Is there a gap in a qutrit chain with the moves 01 ↔ 11 and 10 ↔ 12?

Each site of an infinite chain has the states |0⟩, |1⟩, |2⟩, and H = Σhᵢ, where hᵢ acts on 2 consecutive sites as P₁ + P₂ + 2P₃, with orthogonal projectors on
P₁: 2|01⟩ − 3|11⟩
P₂: |10⟩ − 2|12⟩
P₃: |21⟩
Bound Δ, the infimum of the positive spectrum over all finite defects and domain walls between zero-energy states.

All bounds are rounded outwards (lower ones down, upper ones up). The percentage width comes from the printed bounds, as does the percentage after “at least”, which is rounded down.

Up to period 3, the repeating patterns on which no term acts are 0, 2, 02, 002 and 022.

Upper bounds. H maps a finite defect in such patterns only to other shapes and positions of it, and any positive level among these is at least Δ. A search of hundreds of defects for low levels gave these examples:
- …222 1 000… and …222 12 000… form a closed class, which stays in place. On it 5H = [[11,−2], [−2,14]]. Here the lowest level is 2.
- …222 01 000…, …222 11 000…, …222 012 000… and …222 112 000… form a closed class, which stays in place. On it 65H = [[33,−30,−26,0], [−30,188,0,−26], [−26,0,72,−30], [0,−26,−30,227]]. Here the lowest level is (39 − √1105)/26 ≤ 0.2215.
- …222 0001 000… belongs to a closed class of 24 shapes, which stays in place. Here the lowest level is at most 0.03883.
- …000 1 000… reaches more than 1000 shapes. Keeping 3, 10, 40, 200, 1000 of them, always adding the narrowest neighbour (widths up to 2, 4, 5, 7, 9), and minimizing ⟨H²⟩/⟨H⟩, which ignores zero modes, gives Δ ≤ 0.821, 0.143, 0.0578, 0.0322, 0.03037.

On 3 sites, h₁+h₂ splits the strings on which it acts into connected classes:
001 011 101 111 121: [[20,−30,0,0,0], [−30,65,0,−30,0], [0,0,33,−30,−26], [0,−30,−30,90,0], [0,0,−26,0,182]]/65, eigenvalues 0.0187, 0.263, 1.01, 1.83, …
010 012 110 112: [[33,−26,−30,0], [−26,72,0,−30], [−30,0,58,−26], [0,−30,−26,97]]/65, eigenvalues 0, 1 (×2), 2
021 (and 1 more with this spectrum): 2
100 120 (and 1 more with this spectrum): [[1,−2], [−2,4]]/5, eigenvalues 0, 1
201 211: [[4,−6], [−6,35]]/13, characteristic polynomial 13x² − 39x + 8, eigenvalues (39 − √1105)/26, (39 + √1105)/26
210 212: [[11,−2], [−2,14]]/5, eigenvalues 2, 3

Lower bounds. Let εₘ be the least nonzero level of m consecutive terms with open ends. Terms more than 1 apart commute, so their products are ≥ 0, and ‖h‖ ≤ 2. Squaring the block and adding its translates, as Knabe did, then gives Δ ≥ (mεₘ − 2)/(m − 1), which no length below makes positive. More flexibly, a semidefinite program makes Σᵢⱼhᵢhⱼ/(m − |i − j|) − γΣhᵢ/m + Y⊗1 − 1⊗Y ≥ 0 on the block, where Y acts on the excited states of m − 1 terms, within each class of strings that they connect. Over all translates Y cancels and only distant products are missing, so H² ≥ γH and Δ ≥ γ.
m | largest matrix | εₘ ≥ | in the class of | unknowns in Y | γ | seconds
2 | 5 | 0.0186 | 001 | 3 | fails (≈ −0.75) | 0.02
3 | 12 | 0.0186 | 0010 | 31 | fails (≈ −0.041) | 0.04
4 | 29 | 0.0186 | 00100 | 199 | 0.0216 | 0.3
5 | 70 | 0.0186 | 001000 | 1175 | 0.0292 | 1
6 | 169 | 0.0186 | 0010000 | 6859 | 0.03005 | 76

What mattered at m = 5. Each version of that inequality is limited by a worst block state (uncertified), whose products at distance 0, 1, … add up to about the best γ, in units of its energy. With Y = 0 it has 59, 41, ≈0, ≈0, ≈0% of its energy on successive terms (averaged over degenerate states), whereas Y forces equal shares.
version | % of its energy in the leading parts of h | products by distance | γ
Y = 0 | P₂: 48, P₁: 29, P₃: 23 | 1.230, −1.506, ≈0, ≈0, ≈0 | none
no products beyond distance 1 | P₁: 69, P₂: 16, P₃: 15 | 1.147, −1.324 | none
full | P₁: 71, P₂: 20, P₃: 9 | 1.0901, −1.1650, 0.0963, 0.0067, 0.0011 | 0.0292

So 0.03005 ≤ Δ ≤ 0.03037, a width of 1.1% of the upper bound. The level ε₆ ≤ 0.0187, with 59, 41, ≈0, ≈0, ≈0, ≈0% of its energy on successive terms (averaged over its degenerate states), lies at least 37% below Δ: the ends put it inside the bulk gap.